Ternary alloy on the fcc lattice: how to share the energy among clusters

The infinite fcc lattice consists of the integer points (x, y, z) with x + y + z even, with metric R² = x² + y² + z². Each site holds an atom X, Y or Z. An X or Y has the energy −μ, and a pair of them has V, labelled by its symmetry class and species. Z has no energy.

class | R² | example | pairs per site
1 | 2 | (0,0,0) to (1,1,0) | 6
2 | 4 | (0,0,0) to (2,0,0) | 3

Bound the ground-state energy per site, E₀, for (V₁_XX, V₁_YY, V₁_XY, V₂_XX, V₂_YY, V₂_XY, μ_X, μ_Y) = (3, 2, 1, 2, 2, 2, 8, 9), (5, 1, 2, −2, 1, −3, 3, 10) and (3, 3, 1, 1, 1, 1, 9, 9).

With θ and P the fractions of sites and of ordered pairs that hold those species, the energy per site is E = 6V₁_XX P₁_XX + 6V₁_YY P₁_YY + 12V₁_XY P₁_XY + 3V₂_XX P₂_XX + 3V₂_YY P₂_YY + 6V₂_XY P₂_XY − μ_X θ_X − μ_Y θ_Y. If a cluster's energy ε averages to E over its symmetry images, then E₀ ≥ min ε. Equal shares divide each coefficient by the number of such terms in the cluster. Optimized shares, from a linear program, move weight between terms that are congruent under the lattice's symmetries. Consistent marginals also allow differences of congruent products that are not in H, which average to zero too. Every bound is checked exactly on all states. The clusters need not be nested, and a site's letter also stands for its value.

sites | cluster | terms in θ_X, θ_Y, P₁_XX, P₁_YY, P₁_XY, P₂_XX, P₂_YY, P₂_XY | states up to symmetry
4 | a (1,−1,0), b (0,0,0), c (2,0,0), d (1,1,0) | 4, 4, 4, 4, 8, 2, 2, 4 | 21
6 | a (1,0,−1), b (1,−1,0), c (0,0,0), d (2,0,0), e (1,1,0), f (1,0,1) | 6, 6, 12, 12, 24, 3, 3, 6 | 56
7 | a (1,0,−1), b (1,−1,0), c (0,0,0), d (2,0,0), e (1,1,0), f (1,0,1), g (0,1,1) | 7, 7, 15, 15, 30, 3, 3, 6 | 495

The 4-site cluster can be checked by hand. The table below lists its states up to symmetry, with their sums of the terms in θ_X, θ_Y, P₁_XX, P₁_YY, P₁_XY, P₂_XX, P₂_YY, P₂_XY, and their energies.
For (3, 2, 1, 2, 2, 2, 8, 9), equal shares for (θ_X, θ_Y, P₁_XX, P₁_YY, P₁_XY, P₂_XX, P₂_YY, P₂_XY) are (−2, −9/4, 9/2, 3, 3/2, 3, 3, 3), which gives ε₁ ≥ −11/4.
For (5, 1, 2, −2, 1, −3, 3, 10), equal shares are (−3/4, −5/2, 15/2, 3/2, 3, −3, 3/2, −9/2), which gives ε₂ ≥ −31/4.
For (3, 3, 1, 1, 1, 1, 9, 9), equal shares are (−9/4, −9/4, 9/2, 9/2, 3/2, 3/2, 3/2, 3/2), which gives ε₃ ≥ −3.

abcd | sums of its terms | 4ε₁ | 4ε₂ | 4ε₃
ZZZZ | 0, 0, 0, 0, 0, 0, 0, 0 | 0 | 0 | 0
ZZZX | 1, 0, 0, 0, 0, 0, 0, 0 | −8 | −3 | −9
ZZZY | 0, 1, 0, 0, 0, 0, 0, 0 | −9 | −10 | −9
ZZXX | 2, 0, 1, 0, 0, 0, 0, 0 | 2 | 24 | 0
ZZXY | 1, 1, 0, 0, 1, 0, 0, 0 | −11 | −1 | −12
ZZYY | 0, 2, 0, 1, 0, 0, 0, 0 | −6 | −14 | 0
ZXXZ | 2, 0, 0, 0, 0, 1, 0, 0 | −4 | −18 | −12
ZXXX | 3, 0, 2, 0, 0, 1, 0, 0 | 24 | 39 | 15
ZXXY | 2, 1, 0, 0, 2, 1, 0, 0 | −1 | −4 | −9
ZXYZ | 1, 1, 0, 0, 0, 0, 0, 1 | −5 | −31 | −12
ZXYX | 2, 1, 1, 0, 1, 0, 0, 1 | 11 | 8 | 3
ZXYY | 1, 2, 0, 1, 1, 0, 0, 1 | 4 | −23 | 3
ZYYZ | 0, 2, 0, 0, 0, 0, 1, 0 | −6 | −14 | −12
ZYYX | 1, 2, 0, 0, 2, 0, 1, 0 | −2 | 7 | −9
ZYYY | 0, 3, 0, 2, 0, 0, 1, 0 | 9 | −12 | 15
XXXX | 4, 0, 4, 0, 0, 2, 0, 0 | 64 | 84 | 48
XXXY | 3, 1, 2, 0, 2, 1, 0, 1 | 39 | 35 | 24
XXYY | 2, 2, 1, 1, 2, 0, 0, 2 | 32 | −2 | 24
XYYX | 2, 2, 0, 0, 4, 1, 1, 0 | 14 | 16 | 0
XYYY | 1, 3, 0, 2, 2, 0, 1, 1 | 25 | −9 | 24
YYYY | 0, 4, 0, 4, 0, 0, 2, 0 | 36 | −4 | 48

For (3, 2, 1, 2, 2, 2, 8, 9), take species X where 3x + 5y − z ≡ 0 mod 12; species Y for 4, 8; otherwise species Z (6-site cell). Its moments (θ_X, θ_Y, P₁_XX, P₁_YY, P₁_XY, P₂_XX, P₂_YY, P₂_XY) are (1/6, 1/3, 0, 1/12, 1/12, 0, 0, 0), so E₀ ≤ −7/3. The table gives a lowest state of each cluster under equal shares, and its lower bounds. Gaps, in brackets, are relative to the ordering energy (a uniformly random configuration’s energy minus this one’s), 5/3 + 7/3 = 4. Consistent marginals gain nothing over optimized shares on these clusters. An entry “same” repeats the bound to its left.

sites | lowest state | equal | optimized
4 | ZZXY | −11/4 (10%) | same
6 | ZZZZXY | −7/3 | same
7 | XYZYZZY | −17/5 (27%) | −7/3

So E₀ = −7/3. On 7 sites equal shares pick XYZYZZY, which, averaged over the cluster's symmetries, gives ⟨cʸ⟩ = 0 but ⟨gʸ⟩ = 1 (aˣ is 1 if a holds X, and otherwise 0), although these are congruent.

For (5, 1, 2, −2, 1, −3, 3, 10), take species Y at (0,0,0); species X at (0,2,0); otherwise species Z, with periods (1,0,1), (1,2,−1), (−1,2,1) (4-site cell). Its moments are (1/4, 1/4, 1/24, 1/24, 1/24, 0, 0, 1/4), so E₀ ≤ −21/4. Gaps, in brackets, are relative to the ordering energy, 21/4.

sites | lowest state | equal | optimized | marginals
4 | ZXYZ | −31/4 (48%) | same | same
6 | ZZXYZY | −16/3 (1.6%) | same | same
7 | ZXYXYZY | −222/35 (21%) | −58/11 (0.43%) | −21/4

So E₀ = −21/4. On 7 sites equal shares pick ZXYXYZY, which gives ⟨aʸcʸ⟩ = 0 but ⟨cʸgʸ⟩ = 2/3.

For (3, 3, 1, 1, 1, 1, 9, 9), take species Y where 2x + z ≡ 0 mod 4; species X for 3; otherwise species Z (4-site cell). Its moments are (1/4, 1/4, 0, 0, 1/12, 1/6, 1/6, 0), so E₀ ≤ −5/2. Gaps, in brackets, are relative to the ordering energy, 2/3 + 5/2 = 19/6. Consistent marginals gain nothing over optimized shares on these clusters.

sites | lowest state | equal | optimized
4 | ZZXY | −3 (16%) | same
6 | ZZZZXY | −5/2 | same
7 | ZXZYZZX | −121/35 (30%) | −5/2

So E₀ = −5/2. On 7 sites equal shares pick ZXZYZZX, which gives ⟨cˣ⟩ = 0 but ⟨gˣ⟩ = 1.

The linear programs for the two largest clusters took 0.04 s on 6 sites and 0.2 s on 7 sites.